The anatomy of a DQG certificate for dichlorodifluoromethane (CCl₂F₂), (8e, 8o)

The model geometry is C2v, with these bond lengths in Å: each C–F 1.33; each C–Cl 1.77. Angles: F1–C–F2 107°, Cl1–C–Cl2 111°. H is the Coulomb Hamiltonian of 8 electrons in the 8 natural orbitals of a ¹A₁ CASSCF/cc-pVDZ solution, with 25 inner orbitals (10 a₁, 3 a₂, 5 b₁, 7 b₂) kept full. This finite model is defined by its integrals in double precision, and its lower bounds say nothing about the continuum.

Orbitals (C2v labels; main atomic weights):
1 (a₁): σ(C–F); F 2p 61%, C 2s 29%
2 (b₁): σ(C–F); F 2p 71%, C 2p 26%
3 (a₁): σ(C–Cl); Cl 3p 50%, C 2p 28%
4 (b₂): σ(C–Cl); Cl 3p 61%, C 2p 37%
5 (a₁): σ*(C–Cl); C 2s 42%, Cl 3p 38%
6 (b₂): σ*(C–Cl); C 2p 47%, Cl 3p 34%
7 (a₁): σ*(C–F); C 2p 46%, F 2p 21%, non-valence 12%
8 (b₁): σ*(C–F); C 2p 54%, F 2p 23%, non-valence 13%

The determinant Φ with occupations |22220000⟩ lies at −1155.7378 hartree. E is H's lowest singlet eigenvalue, in millihartree (mEh) from there, and −E will be called the correlation energy. Which spin and symmetry blocks of the D, Q and G conditions carry the lower bound, and which squares hold its slack?

Energy bounds are rounded outwards (lower ones down, upper ones up). The gaps and percentages that follow come from the printed numbers, except the channels' shares in Φ and Ψ, which are rounded to add up to 100%.

⟨H⟩ is linear in the one- and two-electron density matrices (the moments), so its minimum under conditions that every state obeys is a lower bound, here certified in interval arithmetic. The minimizing moments are called the optimum. With annihilators a, occupations n = a†a and their total N, ⟨B†B⟩ ≥ 0 for any linear combination B of monomials aa (D), a†a† (Q) or a†a (G). For aaa (T1) or a†aa (T2), the three-electron terms cancel in ⟨B†B + BB†⟩ ≥ 0. T2′ is ⟨B†B + CC†⟩ ≥ 0, where C is of type a†aa and B adds single annihilators to it. The moments are spin-invariant, and obey the sum rules ⟨X(N − 8)⟩ = ⟨XS_z⟩ = 0 for X = 1 or a†a. So the 8 electrons form 10 singlet and 18 triplet pairs, as do the 8 holes. The singlet operators are P(p,q) = (a_p↑a_q↓ + a_q↑a_p↓)/√2, P(p,p) = a_p↑a_p↓ and C(p,q) = (a†_p↑a_q↑ + a†_p↓a_q↓)/√2, and the triplets are represented by R(p,q) = a_p↑a_q↑ and M(p,q) = a†_p↑a_q↓. Each condition thus splits into a singlet and a triplet channel, which are matrices with a row for each operator.

Full CI (492 ¹A₁ functions) gives a state Ψ with the leading weights |22220000⟩ 0.948, |22111100⟩ 0.0091, |22200200⟩ 0.0050, |11220011⟩ 0.0048, |22022000⟩ 0.0038, |20220002⟩ 0.0033 and occupations 1.980, 1.975, 1.970, 1.970, 0.034, 0.027, 0.023, 0.022. Ψ proves E ≤ −101.440 and is numerically exact, so a lower bound's gap to that is its own slack. DQG gives E ≥ −113.18 in 0.4 s, a gap of 11.74 mEh, or 12% of the correlation energy.

The multipliers found write H − L = Σ w B†B, with L the bound and w ≥ 0 in mEh, up to the sum rules and the spin average. So in Φ the squares add up to −L = 113.18 mEh. These are the largest, with the leading terms of each normalized B (all such details are uncertified).
block | terms of B that annihilate Φ | its other terms | w | ⟨B†B⟩ in Φ | product
G singlet A₁ | 0.60 C(2,8) + 0.45 C(1,7) − 0.35 C(1,5) + … | −0.15 C(2,2) + 0.10 C(4,4) + 0.10 C(3,3) + 0.09 C(8,2) + 0.07 C(6,4) + … | 1391 | 0.026 | 36.2
G singlet A₁ | 0.44 C(4,6) − 0.37 C(3,5) − 0.30 C(5,7) + … | −0.27 C(4,4) + 0.25 C(2,2) + 0.24 C(1,1) − 0.21 C(3,3) + 0.08 C(6,4) + … | 1070 | 0.014 | 15.0
G triplet A₁ | 0.53 M(2,8) + 0.53 M(1,7) − 0.36 M(1,5) + … | −0.07 M(8,2) − 0.06 M(7,1) + 0.04 M(7,3) − 0.04 M(6,4) + 0.03 M(5,1) | 723 | 0.013 | 9.40
G singlet A₁ | 0.55 C(3,5) + 0.44 C(1,7) − 0.40 C(4,6) + … | −0.17 C(3,3) + 0.14 C(2,2) + 0.13 C(1,1) − 0.09 C(4,4) + 0.07 C(5,3) + … | 678 | 0.0087 | 5.90
That is 59% of the sum.

In Ψ they add up to the gap, and the bound would be exact if every B annihilated Ψ. These are the largest there.
block | terms of B that annihilate Φ | its other terms | w | ⟨B†B⟩ in Ψ | product
D singlet A₁ | 0.69 P(8,8) + 0.44 P(7,7) + 0.39 P(6,6) + … | 0.08 P(1,1) + 0.07 P(3,3) + 0.06 P(2,2) + 0.05 P(4,4) + 0.03 P(1,3) | 318 | 0.0028 | 0.890
G singlet A₁ | 0.44 C(4,6) − 0.37 C(3,5) − 0.30 C(5,7) + … | −0.27 C(4,4) + 0.25 C(2,2) + 0.24 C(1,1) − 0.21 C(3,3) + 0.08 C(6,4) + … | 1070 | 0.00051 | 0.546
G singlet B₂ | 0.54 C(3,6) − 0.52 C(4,5) + 0.36 C(1,6) + … | −0.05 C(5,4) + 0.03 C(6,3) + 0.02 C(6,1) | 547 | 0.00095 | 0.520
G singlet B₂ | 0.50 C(5,6) − 0.44 C(3,4) − 0.42 C(4,5) + … | −0.03 C(5,4) + 0.02 C(6,3) + … | 730 | 0.00070 | 0.511
That is 21% of the sum.

Each channel's share of those two sums, over all its squares before rounding, and the bound without it:
channel | rows | in Φ | in Ψ | E ≥ without it | factor on the gap
D singlet | 36 | 9% | 18% | −116.32 | ×1.27
D triplet | 28 | < 1% | 1% | −113.23 | ×1.00
Q singlet | 36 | 10% | 9% | −115.12 | ×1.17
Q triplet | 28 | < 1% | 2% | −113.21 | ×1.00
G singlet | 64 | 61% | 49% | −456 | ×30.2
G triplet | 64 | 20% | 21% | −121.6 | ×1.72

Without the G singlet, the optimum violates G, for example on orbitals 2 [σ(C–F)], 4 [σ(C–Cl)], 6 [σ*(C–Cl)] and 8 [σ*(C–F)]. Take B₁ = a†₆↑a₄↑, B₂ = a†₆↓a₄↓ and B₃ = a†₂↑a₈↑.
rounded mean of | Ψ | optimum
B₁†B₁ = n₄↑(1−n₆↑) = n₄↑ − n₄↑n₆↑ | 0.982 | 0.942
B₂†B₂ = n₄↓(1−n₆↓) = n₄↓ − n₄↓n₆↓ | 0.982 | 0.942
B₃†B₃ = (1−n₂↑)n₈↑ = n₈↑ − n₂↑n₈↑ | 0.007 | 0.058
B₁†B₂ = a†₄↑a₆↑a†₆↓a₄↓ = −a†₄↑a†₆↓a₆↑a₄↓ | 0.004 | 0.003
B₁†B₃ = a†₄↑a₆↑a†₂↑a₈↑ = −a†₂↑a†₄↑a₈↑a₆↑ | −0.012 | −0.228
B₂†B₃ = a†₄↓a₆↓a†₂↑a₈↑ = −a†₂↑a†₄↓a₈↑a₆↓ | −0.020 | −0.228
For B = B₁ + B₂ + 3B₃, the last column gives ⟨B†B⟩ = 0.942 + 0.942 + 9×0.058 + 2×0.003 − 6×0.228 − 6×0.228 = −0.324, against 1.843 in Ψ.

Without the G triplet, the optimum violates G, for example on orbitals 4 [σ(C–Cl)] and 6 [σ*(C–Cl)]. Take B₁ = a†₄↑a₄↓ and B₂ = a†₆↑a₆↓.
rounded mean of | Ψ | optimum
B₁†B₁ = (1−n₄↑)n₄↓ = n₄↓ − n₄↑n₄↓ | 0.0072 | 0.0017
B₂†B₂ = (1−n₆↑)n₆↓ = n₆↓ − n₆↑n₆↓ | 0.0072 | 0.0011
B₁†B₂ = a†₄↓a₄↑a†₆↑a₆↓ = a†₄↓a†₆↑a₆↓a₄↑ | −0.0036 | −0.0036
In the last column the cross term's size exceeds the Cauchy–Schwarz limit √(0.0017×0.0011) = 0.0014. For B = B₁ + B₂, ⟨B†B⟩ = 0.0017 + 0.0011 − 2×0.0036 = −0.0044, against 0.0072 in Ψ.

Without the D singlet, the optimum violates D, for example on orbitals 1 [σ(C–F)], 6 [σ*(C–Cl)] and 8 [σ*(C–F)]. Take B₁ = a₁↓a₁↑, B₂ = a₆↓a₆↑ and B₃ = a₈↓a₈↑.
rounded mean of | Ψ | optimum
B₁†B₁ = n₁↑n₁↓ | 0.9834 | 0.9847
B₂†B₂ = n₆↑n₆↓ | 0.0063 | 0.0084
B₃†B₃ = n₈↑n₈↓ | 0.0048 | 0.0055
B₁†B₂ = a†₁↑a†₁↓a₆↓a₆↑ | −0.0110 | −0.0608
B₁†B₃ = a†₁↑a†₁↓a₈↓a₈↑ | −0.0308 | −0.0503
B₂†B₃ = a†₆↑a†₆↓a₈↓a₈↑ | 0.0007 | −0.0056
For B = B₁ + 6B₂ + 7B₃, the last column gives ⟨B†B⟩ = 0.9847 + 36×0.0084 + 49×0.0055 − 12×0.0608 − 14×0.0503 − 84×0.0056 = −0.3476, against 0.9410 in Ψ.

Without the Q singlet, the optimum violates Q, for example on orbitals 2 [σ(C–F)] and 4 [σ(C–Cl)]. Take B₁ = a†₄↑a†₄↓ and B₂ = a†₂↑a†₂↓.
rounded mean of | Ψ | optimum
B₁†B₁ = (1−n₄↑)(1−n₄↓) = 1 − n₄↑ − n₄↓ + n₄↑n₄↓ | 0.008 | 0.007
B₂†B₂ = (1−n₂↑)(1−n₂↓) = 1 − n₂↑ − n₂↓ + n₂↑n₂↓ | 0.006 | 0.006
B₁†B₂ = a₄↓a₄↑a†₂↑a†₂↓ = a†₂↑a†₂↓a₄↓a₄↑ | 0.001 | −0.011
In the last column the cross term's size exceeds the Cauchy–Schwarz limit √(0.007×0.006) = 0.006. For B = B₁ + B₂, ⟨B†B⟩ = 0.007 + 0.006 − 2×0.011 = −0.009, against 0.016 in Ψ.

Dropping a single symmetry block of G gives these lower bounds, and factors on the gap.
symmetry | rows | singlet | triplet
A₁ | 24 | −455 (×30.1) | −120.58 (×1.63)
A₂ | 8 | −113.70 (×1.04) | −113.18 (×1.00)
B₁ | 16 | −122.4 (×1.79) | −114.92 (×1.15)
B₂ | 16 | −120.68 (×1.64) | −114.00 (×1.07)

Adding three-index channels to DQG, one at a time:
added | rows | E ≥ | gap closed | seconds
T1 doublet | 168 | −104.00 | 78% | 0.7
T1 quartet | 56 | −111.00 | 19% | 0.4
T2′ doublet | 520 | −101.686 | 98% | 2.8
T2′ quartet | 224 | −104.14 | 77% | 0.8
all four | 968 | −101.686 | 98% | 3.9